Two-mode Rabi model with a Kerr term: which of two sectors lies lower

A doublet (σz = ±1, σ₊ = σ₋† = |↑⟩⟨↓|) couples to untruncated oscillators a and b. In units of a's quantum,
H = a†a + 1.5b†b + 2.5σz + 0.5a†²a² + 0.25(ab + a†b†)(σ₊ + σ₋).
E₁ is the lowest energy among the states that H connects to |0,0,↓⟩ (no quanta in a, none in b), and E₂ the same for |1,0,↓⟩. Enclose E₂ − E₁.

Bounds are rounded outwards (lower ones down, upper ones up), and pivots are rounded down. Gaps come from the printed numbers.

First sector. abσ₊ annihilates |0,0,↓⟩, and a†b†σ₊ and a†b†σ₋ alternately generate |0,0,↓⟩, |1,1,↑⟩, |2,2,↓⟩, |3,3,↑⟩, |4,4,↓⟩, …. In this chain d(n) = ⟨n|H|n⟩ and β(n) = ⟨n−1|H|n⟩², counting sites from 0.
|2j,2j,↓⟩: d(2j) = 2j + 1.5(2j) − 2.5 + 0.5(2j)(2j−1) = 2j² + 4j − 2.5, β(2j) = 0.0625(2j)².
|2j+1,2j+1,↑⟩: d(2j+1) = (2j+1) + 1.5(2j+1) + 2.5 + 0.5(2j+1)(2j) = 2j² + 6j + 5, β(2j+1) = 0.0625(2j+1)².
Thus d = −2.5, 5, 3.5, 13, 13.5, 25, 27.5, 41, … and β = 0, 0.0625, 0.25, 0.5625, 1, 1.5625, 2.25, 3.0625, ….

Second sector. abσ₊ annihilates |1,0,↓⟩, and a†b†σ₊ and a†b†σ₋ alternately generate |1,0,↓⟩, |2,1,↑⟩, |3,2,↓⟩, |4,3,↑⟩, |5,4,↓⟩, ….
|2j+1,2j,↓⟩: d(2j) = (2j+1) + 1.5(2j) − 2.5 + 0.5(2j+1)(2j) = 2j² + 6j − 1.5, β(2j) = 0.0625(2j+1)(2j).
|2j+2,2j+1,↑⟩: d(2j+1) = (2j+2) + 1.5(2j+1) + 2.5 + 0.5(2j+2)(2j+1) = 2j² + 8j + 7, β(2j+1) = 0.0625(2j+2)(2j+1).
Thus d = −1.5, 7, 6.5, 17, 18.5, 31, 34.5, 49, … and β = 0, 0.125, 0.375, 0.75, 1.25, 1.875, 2.625, 3.5, ….

In the first sector, ψ = (50, −2) has Σψ² = 2504 and Σdψ² = −6250 + 20 = −6230, and the links subtract 2(100√0.0625) ≥ 50, so ⟨H⟩ ≤ (−6230 − 50)/2504 ≤ −2.507. For any weight q > 0, a link can lower the energy by at most qψ(n)² + (β/q)ψ(n−1)², by a completed square. So H ≥ diag R, with R(n) = d(n) − q(n) − β(n+1)/q(n+1) and q(0) = 0. In the second sector, q(2j) = 2.5(2j+1) and q(2j+1) = 2.5(2j+2) give, for n ≥ 1,
R(2j) = 2j² + 6j − 1.5 − 2.5(2j+1) − 0.025(2j+1) = 2j² + 0.95j − 4.025,
R(2j+1) = 2j² + 8j + 7 − 2.5(2j+2) − 0.025(2j+2) = 2j² + 2.95j + 1.95.
Beyond site 3, R(n) ≥ R(4) = 5.875 ≥ x = −1.516, so there the pivots of H − x, eliminated inwards by p(n) = d(n) − x − β(n+1)/p(n+1), are at least q(n). From q(4) = 12.5, rounding down:
p(3): 18.516 − 1.25/12.5 → 18.416
p(2): 8.016 − 0.75/18.416 → 7.975
p(1): 8.516 − 0.375/7.975 → 8.468
p(0): 0.016 − 0.125/8.468 → 0.001
All are positive, so E₂ ≥ −1.516 > −2.507 ≥ E₁.

Conversely, for E₂, ψ = (20, −1) has Σψ² = 401 and Σdψ² = −600 + 7 = −593, and the links subtract 2(20√0.125) ≥ 14.14, so ⟨H⟩ ≤ (−593 − 14.14)/401 ≤ −1.514. For E₁, q(2j) = 2.5(2j) and q(2j+1) = 5(2j+1) give
R(2j) = 2j² + 4j − 2.5 − 2.5(2j) − 0.0125(2j+1) = 2j² − 1.025j − 2.5125,
R(2j+1) = 2j² + 6j + 5 − 5(2j+1) − 0.025(2j+2) = 2j² − 4.05j − 0.05.
Beyond site 3, R(n) ≥ R(5) = −0.15 ≥ x = −2.51, and from q(4) = 10:
p(3): 15.51 − 1/10 → 15.41
p(2): 6.01 − 0.5625/15.41 → 5.973
p(1): 7.51 − 0.25/5.973 → 7.468
p(0): 0.01 − 0.0625/7.468 → 0.001
Hence 0.991 ≤ E₂ − E₁ ≤ −1.514 + 2.51 = 0.996.

With more digits, and the two gaps' sum relative to the splitting of about 0.994:
last site kept | E₁ | E₂ | both gaps/splitting | decided | time
1 | [−2.508380, −2.508324] | [−1.514768, −1.514680] | 1.4e-4 | yes | 7 ms
2 | [−2.50837073, −2.50837042] | [−1.51476228, −1.51476150] | 1.1e-6 | yes | 6 ms
3 | [−2.5083707139, −2.5083707120] | [−1.5147619182, −1.5147619158] | 4.3e-9 | yes | 8 ms
So 0.9936087938 ≤ E₂ − E₁ ≤ 0.9936087981 from the last row, against 1 without the coupling. The last row's upper states have ⟨a†a⟩ ≈ 0.00114, ⟨b†b⟩ ≈ 0.00114 and ⟨σz⟩ ≈ −0.998, against ⟨a†a⟩ ≈ 1.00, ⟨b†b⟩ ≈ 0.00176 and ⟨σz⟩ ≈ −0.997 (uncertified).

With the couplings scaled by λ:
λ | E₂ − E₁
0.25 | [0.999, 1.000]
0.5 | [0.998, 0.999]
0.75 | [0.996, 0.997]
1 | [0.993, 0.994]
1.25 | [0.989, 0.990]
1.5 | [0.985, 0.986]
2 | [0.974, 0.975]